H₆⁵⁺ as a stretched octahedron: a lower bound from the local energy, built term by term

An electron moves around these fixed nuclei, with positions (x, y, z) in bohr:
  1: charge 1 at (1.13, 0, 0)
  2: charge 1 at (0, 1.13, 0)
  3: charge 1 at (−1.13, 0, 0)
  4: charge 1 at (0, −1.13, 0)
  5: charge 1 at (0, 0, 1.76)
  6: charge 1 at (0, 0, −1.76)
E is the ground-state energy. In atomic units, without the constant repulsion between the nuclei, H = −∇²/2 + V, where V is the sum over the nuclei of −(charge)/(distance from the nucleus). Write Δ for ∇².
A variational calculation with many Gaussians gives E ≈ −3.5869 (computed). The task is to prove a lower bound without a basis set.

Terms that are alike share a coefficient, and are written as sums:
  Σ is over all the nuclei
  Σ_A is over nuclei 1, 2, 3 and 4
  Σ_B is over nuclei 5 and 6
  Σ_K is over the pairs (1, 2), (1, 4), (2, 3) and (3, 4), 1.6 apart
  Σ_L is over the pairs (1, 5), (1, 6), (2, 5), (2, 6), (3, 5), (3, 6), (4, 5) and (4, 6), 2.1 apart
  Σ_M is over the pairs (1, 3) and (2, 4), 2.3 apart
  Σ_T is over the triples (1, 2, 3), (1, 4, 3), (2, 1, 4) and (2, 3, 4)
  Σ_U is over the triples (1, 2, 5), (1, 2, 6), (1, 4, 5), (1, 4, 6), (2, 3, 5), (2, 3, 6), (3, 4, 5) and (3, 4, 6)
Inside a sum, a, b and d are the electron's distances from the first, second and third nucleus. So |∇a| = 1 and Δa = 2/a, and c = ∇a·∇b is the cosine of the angle between the directions to the two nuclei. Also r² = x² + y² + z².

The local energy of φ = exp(−S) is
  W = Hφ/φ = V + ΔS/2 − |∇S|²/2.
For any state ψ, integration by parts gives ⟨ψ|H − W|ψ⟩ = ∫|∇ψ − ψ∇φ/φ|²/2 ≥ 0, so E ≥ inf W (Barta's inequality). Here S must be finite inside the region. It may have cusps, but no kink across a surface, which would add a delta function to W. W is concave in the coefficients of S, so optimizing them is a convex problem with one constraint for each configuration, and only a few constraints are active. Adding a multiple of f to S changes W at the rate Δf/2 − ∇S·∇f. It can raise the best bound by at most its coefficient times the sum of these rates, weighted by the active constraints' Lagrange multipliers. Limits are for ε → 0⁺. Where W diverges, the constraint is that its leading coefficient is not negative, and the rates are those of that coefficient. The rates use the printed coefficients. Multipliers and optimized values are only computed. The multipliers add up to 1, apart from those where W diverges, and negligible ones are left out. “Proved” means that W ≥ the bound was verified for all configurations by interval arithmetic on boxes, with 1/r as a coordinate far away, and with each pole bounded through its coefficient. Proved bounds are rounded down, and the gaps and their percentages come from the bounds and E as printed.

Start with S = α Σ_A(a) + β Σ_B(a), a product of orbitals on all the nuclei. W's poles at the nuclei must not be negative, so α ≥ 1 and β ≥ 1. But far away all the ∇a are parallel, so |∇S|² tends to at least 36, and the best bound is only −18. S needs each cusp only near its own nucleus.

Each new term comes from a scan of simple ones, with additive constants sized from the variational calculation. Every candidate in turn is added, with all the coefficients roughly optimized, and one is picked by how close its bound comes to the computed E, with a penalty for a long formula. The other candidates shown are sampled afterwards, favouring those that gain, but leaving out any that beat it or nearly tie. Pairs of the candidates shown are tried too, though some may be skipped. A pair is kept only if it looks clearly better than those tried that include the term picked and have no tiny coefficient. The search also tries dropping a term that it added earlier, or changing any additive constant in it. These tries are reported only when they are adopted.

Round 1. About 150 candidates are tried for a term γf, including these:
  f = Σ_K(ln(a² + b²)), Δf = Σ_K(12/(a² + b²) − 4a²/(a² + b²)² − 4b²/(a² + b²)² − 8abc/(a² + b²)²).
  f = Σ_L(a/(1 + b)), Δf = Σ_L(2/(a(1 + b)) − 2a/(b(1 + b)²) − 2c/(1 + b)² + 2a/(1 + b)³).
  f = Σ_L(ab/(1 + a + b)), Δf = Σ_L(2a/(b(1 + a + b)) + 2b/(a(1 + a + b)) + 2c/(1 + a + b) − 2a(2 + c)/(1 + a + b)² − 2b(2 + c)/(1 + a + b)² + 4ab(1 + c)/(1 + a + b)³).
  f = x²y²/(0.3 + r²)², Δf = 2x²/(0.3 + r²)² + 2y²/(0.3 + r²)² − 44x²y²/(0.3 + r²)³ + 24r²x²y²/(0.3 + r²)⁴.
  f = ln(1.5 Σ_A(exp(−1.2a)) + Σ_B(exp(−1.2a))).
  f = ln(3 + r²), Δf = 6/(3 + r²) − 4r²/(3 + r²)².
With all the coefficients optimized again:
  f | best γ | bound
  Σ_K(ln(a² + b²)) | no gain (meaning under about 1% of what is left to gain)
  Σ_L(a/(1 + b)) | −0.84 | −5.19
  Σ_L(ab/(1 + a + b)) | 0.84 | −4.02
  x²y²/(0.3 + r²)² | no gain
  ln(1.5 Σ_A(exp(−1.2a)) + Σ_B(exp(−1.2a))) | −1.1 | −3.68
  ln(3 + r²) | no gain
Keep ln(1.5 Σ_A(exp(−1.2a)) + Σ_B(exp(−1.2a))), so that S = α Σ_A(a) + β Σ_B(a) + γ ln(1.5 Σ_A(exp(−1.2a)) + Σ_B(exp(−1.2a))).
With γ = −1.12, β = 0.13 and α = 0.148, E ≥ −3.688 is proved, which leaves a gap of 0.10 to the computed E.

Round 2. About 130 candidates are tried for a term δf, including these:
  f = Σ_L(a/(3 + b)), Δf = Σ_L(2/(a(3 + b)) − 2a/(b(3 + b)²) − 2c/(3 + b)² + 2a/(3 + b)³).
  f = Σ_U(abd/(a + b + d)³).
  f = Σ_U(abd/(a + b + d)²).
  f = Σ_L((a − b)²), Δf = Σ_L(12 − 4a/b − 4b/a − 4c).
  f = Σ_B(ln(3 + a)), Δf = Σ_B(2/(a(3 + a)) − 1/(3 + a)²).
With all the coefficients optimized again:
  f | best δ | bound
  Σ_L(a/(3 + b)) | 0.15 | −3.681
  Σ_U(abd/(a + b + d)³) | −0.43 | −3.648
  Σ_U(abd/(a + b + d)²) | −0.19 | −3.651
  Σ_L((a − b)²) | 0.0046 | −3.673
  Σ_B(ln(3 + a)) | −0.63 | −3.685
Keep Σ_U(abd/(a + b + d)³), so that S = α Σ_A(a) + β Σ_B(a) + γ ln(1.5 Σ_A(exp(−1.2a)) + Σ_B(exp(−1.2a))) + δ Σ_U(abd/(a + b + d)³).
With δ = −0.43, γ = −1.205, β = 0.141 and α = 0.131, E ≥ −3.65 is proved, which leaves a gap of 0.063.
At the optimum, the active constraints are:
  (1) (0.88, 0.88, 0.57), 1.1 from nuclei 1 and 2: multiplier 0.53
  (2) (0, 0, 0.3), 1.2 from nuclei 1, 2, 3 and 4: multiplier 0.36
  (3) (0, 1.57, 0), 0.44 from nucleus 2: multiplier 0.11
  (4) (1.13 + ε, 0, 0), on nucleus 1: εW → α − 0.817γ + 0.266δ − 1 (to three digits), multiplier 0.21
  (5) (ε, 0, 1.76), on nucleus 5: εW → β − 0.799γ + 0.239δ − 1 (to three digits), multiplier 0.13

Round 3. About 130 candidates are tried for a term ηf, including these:
  f = Σ_K((a − b)²/(a + b)²), Δf = Σ_K(4(a − b)/(a(a + b)²) − 4(a − b)/(b(a + b)²) + 4(1 − c)/(a + b)² − 4(a − b)²/(a(a + b)³) − 4(a − b)²/(b(a + b)³) + 12(1 + c)(a − b)²/(a + b)⁴).
  f = ln(Σ(1/(0.5 + a)²)), for which, with m for the sum, ∇m = Σ((−2/(0.5 + a)³)∇a), Δm = Σ(6/(0.5 + a)⁴ − 4/(a(0.5 + a)³)) and Δf = Δm/m − |∇m|²/m².
  f = ln(Σ(1/(0.5 + a²))), for which, with m for the sum, ∇m = Σ((−2a/(0.5 + a²)²)∇a), Δm = Σ(8a²/(0.5 + a²)³ − 6/(0.5 + a²)²) and Δf = Δm/m − |∇m|²/m².
  f = Σ_M(ab/(a + b)), Δf = Σ_M(2a/(b(a + b)) + 2b/(a(a + b)) + 2c/(a + b) − 2a(2 + c)/(a + b)² − 2b(2 + c)/(a + b)² + 4ab(1 + c)/(a + b)³).
With all the coefficients optimized again:
  f | rates at (1), (2), (3), (4), (5) | weighted sum | best η | bound
  Σ_K((a − b)²/(a + b)²) | 0.57, 1.4, 0.75, −5.0, 0 | −0.16 | no gain
  ln(Σ(1/(0.5 + a)²)) | 0.81, 0.11, 0.97, −3.3, −3.4 | −0.56 | −0.073 | −3.624
  ln(Σ(1/(0.5 + a²))) | 0.76, 0.040, −0.12, 0, 0 | 0.40 | 0.11 | −3.615
  Σ_M(ab/(a + b)) | −0.45, −0.040, −0.59, 1.0, 0 | −0.11 | −0.016 | −3.647
Keep ln(Σ(1/(0.5 + a²))), so that S = α Σ_A(a) + β Σ_B(a) + γ ln(1.5 Σ_A(exp(−1.2a)) + Σ_B(exp(−1.2a))) + δ Σ_U(abd/(a + b + d)³) + η ln(Σ(1/(0.5 + a²))).
With η = 0.11, δ = −0.98, γ = −1.417, β = 0.122 and α = 0.108, E ≥ −3.616 is proved, which leaves a gap of 0.029.
At the optimum, the active constraints are:
  (1) (0.78, 0.78, 0.89), 1.2 from nuclei 1 and 2: multiplier 0.52
  (2) (0, 0, 0), 1.1 from nuclei 1, 2, 3 and 4: multiplier 0.19
  (3) (0, 1.4, 0), 0.27 from nucleus 2: multiplier 0.12
  (4) (0, 0.82, 0), 0.31 from nucleus 2: multiplier 0.1
  (5) (0, 0, 0.97), 0.79 from nucleus 5: multiplier 0.07

Round 4. About 120 candidates are tried for a term ζf, including these:
  f = Σ_T(1/(a + b + d)).
  f = Σ_B(ln(0.3 + a²)), Δf = Σ_B(6/(0.3 + a²) − 4a²/(0.3 + a²)²).
  f = Σ_B(√(3 + a²)), Δf = Σ_B(3/√(3 + a²) − a²/((3 + a²)√(3 + a²))).
  f = ln(Σ(exp(−2a))), for which, with m for the sum, ∇m = Σ((−2 exp(−2a))∇a), Δm = Σ((4 − 4/a) exp(−2a)) and Δf = Δm/m − |∇m|²/m².
  f = Σ_K(ab/(3 + a + b)), Δf = Σ_K(2a/(b(3 + a + b)) + 2b/(a(3 + a + b)) + 2c/(3 + a + b) − 2a(2 + c)/(3 + a + b)² − 2b(2 + c)/(3 + a + b)² + 4ab(1 + c)/(3 + a + b)³).
  f = ln(Σ(1/(2 + a²))), for which, with m for the sum, ∇m = Σ((−2a/(2 + a²)²)∇a), Δm = Σ(8a²/(2 + a²)³ − 6/(2 + a²)²) and Δf = Δm/m − |∇m|²/m².
With all the coefficients optimized again:
  f | rates at (1), (2), (3), (4), (5) | weighted sum | best ζ | bound
  Σ_T(1/(a + b + d)) | 0.392, −0.821, 0.441, −1.15, 0.0776 | −0.0088 | no gain
  Σ_B(ln(0.3 + a²)) | −0.515, 0.693, −1.53, 0.554, 2.65 | −0.079 | −0.023 | −3.6138
  Σ_B(√(3 + a²)) | −0.365, 1.01, −1.00, 0.931, 0.785 | 0.030 | 0.058 | −3.6135
  ln(Σ(exp(−2a))) | 1.52, 0.309, −2.87, −3.86, −0.227 | 0.10 | 0.079 | −3.6105
  Σ_K(ab/(3 + a + b)) | −0.758, 0.938, 0.291, 2.04, 0.225 | 0.039 | 0.039 | −3.6135
  ln(Σ(1/(2 + a²))) | 0.30, −0.36, 0.11, −0.55, −0.23 | 0.030 | 0.12 | −3.6114
Keep ln(Σ(exp(−2a))), so that S = α Σ_A(a) + β Σ_B(a) + γ ln(1.5 Σ_A(exp(−1.2a)) + Σ_B(exp(−1.2a))) + δ Σ_U(abd/(a + b + d)³) + η ln(Σ(1/(0.5 + a²))) + ζ ln(Σ(exp(−2a))).
With ζ = 0.08, η = 0.07, δ = −0.87, γ = −1.573, β = 0.134 and α = 0.0894, E ≥ −3.611 is proved, which leaves a gap of 0.024.
At the optimum, the active constraints are:
  (1) (1, 1, 0.7), 1.2 from nuclei 1 and 2: multiplier 0.38
  (2) (0, 0, 0), 1.1 from nuclei 1, 2, 3 and 4: multiplier 0.28
  (3) (1.47, 0, 0), 0.34 from nucleus 1: multiplier 0.15
  (4) (0, 0, 1.18), 0.58 from nucleus 5: multiplier 0.13
  (5) (0.8, 0, 0), 0.33 from nucleus 1: multiplier 0.06
  (6) (1.13 + ε, 0, 0), on nucleus 1: εW → α − 0.817γ + 0.266δ − 1.78ζ − 1 (to three digits), multiplier 0.076

Round 5. About 120 candidates are tried for a term κf, including these:
  f = Σ_L(ln(0.3 + (a − b)²)), Δf = Σ_L(4(a − b)/(a(0.3 + (a − b)²)) − 4(a − b)/(b(0.3 + (a − b)²)) + 4(1 − c)/(0.3 + (a − b)²) + 8(a − b)²(c − 1)/(0.3 + (a − b)²)²).
  f = z²/(3 + r²), Δf = 2/(3 + r²) − 14z²/(3 + r²)² + 8r²z²/(3 + r²)³.
  f = Σ_L((a − b)²).
  f = Σ_L((a − b)²/(a + b)²), Δf = Σ_L(4(a − b)/(a(a + b)²) − 4(a − b)/(b(a + b)²) + 4(1 − c)/(a + b)² − 4(a − b)²/(a(a + b)³) − 4(a − b)²/(b(a + b)³) + 12(1 + c)(a − b)²/(a + b)⁴).
  f = ln(0.5 Σ_A(exp(−2a)) + Σ_B(exp(−2a))).
  f = Σ_T(1/(a + b + d)).
One more from the sample is left out, because its weighted sum of rates is unreliable.
With all the coefficients optimized again:
  f | rates at (1), (2), (3), (4), (5), (6) | weighted sum | best κ | bound
  Σ_L(ln(0.3 + (a − b)²)) | −3.8, −7.8, −1.1, −22, −0.94, −1.8 | −6.8 | −0.00034 | −3.6083
  z²/(3 + r²) | −0.029, 0.33, 0.19, −0.42, 0.27, 0 | 0.071 | 0.12 | −3.6044
  Σ_L((a − b)²) | 1.1, 13, −7.7, −7.5, −3.2, −8.4 | 1.1 | 0.0055 | −3.6051
  Σ_L((a − b)²/(a + b)²) | 0.82, 1.4, −0.13, −2.7, −3.9, −3.8 | −0.19 | −0.027 | −3.6083
  ln(0.5 Σ_A(exp(−2a)) + Σ_B(exp(−2a))) | 1.84, 0.370, −1.29, −2.69, −3.16, −1.73 | −0.061 | −0.057 | −3.6087
  Σ_T(1/(a + b + d)) | 0.45, −0.82, 0.54, 0.10, −1.1, −0.23 | −0.048 | −0.035 | −3.6097
Keep z²/(3 + r²), so that S = α Σ_A(a) + β Σ_B(a) + γ ln(1.5 Σ_A(exp(−1.2a)) + Σ_B(exp(−1.2a))) + δ Σ_U(abd/(a + b + d)³) + η ln(Σ(1/(0.5 + a²))) + ζ ln(Σ(exp(−2a))) + κz²/(3 + r²).
With κ = 0.12, ζ = 0.137, η = 0.04, δ = −0.67, γ = −1.667, β = 0.174 and α = 0.0617, E ≥ −3.6049 is proved, which leaves a gap of 0.018.

So far, S = 0.0617 Σ_A(a) + 0.174 Σ_B(a) − 1.667 ln(1.5 Σ_A(exp(−1.2a)) + Σ_B(exp(−1.2a))) − 0.67 Σ_U(abd/(a + b + d)³) + 0.04 ln(Σ(1/(0.5 + a²))) + 0.137 ln(Σ(exp(−2a))) + 0.12z²/(3 + r²)
gives E ≥ −3.6049. The gap is 0.50% of the binding energy, −E.

The search went further. Those steps are left out, as each gained little or was not proved, but they did lead to a better bound. The best one proved is E ≥ −3.601, which leaves a gap of 0.014, and comes from
  S = 0.1272 Σ_A(a) + 0.149 Σ_B(a) − 1.586 ln(1.5 Σ_A(exp(−1.2a)) + Σ_B(exp(−1.2a))) − 0.85 Σ_U(abd/(a + b + d)³) + 0.022 ln(Σ(1/(0.5 + a²))) + 0.11 ln(Σ(exp(−2a))) + 0.13z²/(3 + r²) − 0.06 Σ_A(ln(1 + a²)) + 0.0009 Σ_M(ln(0.3 + (a − b)²)).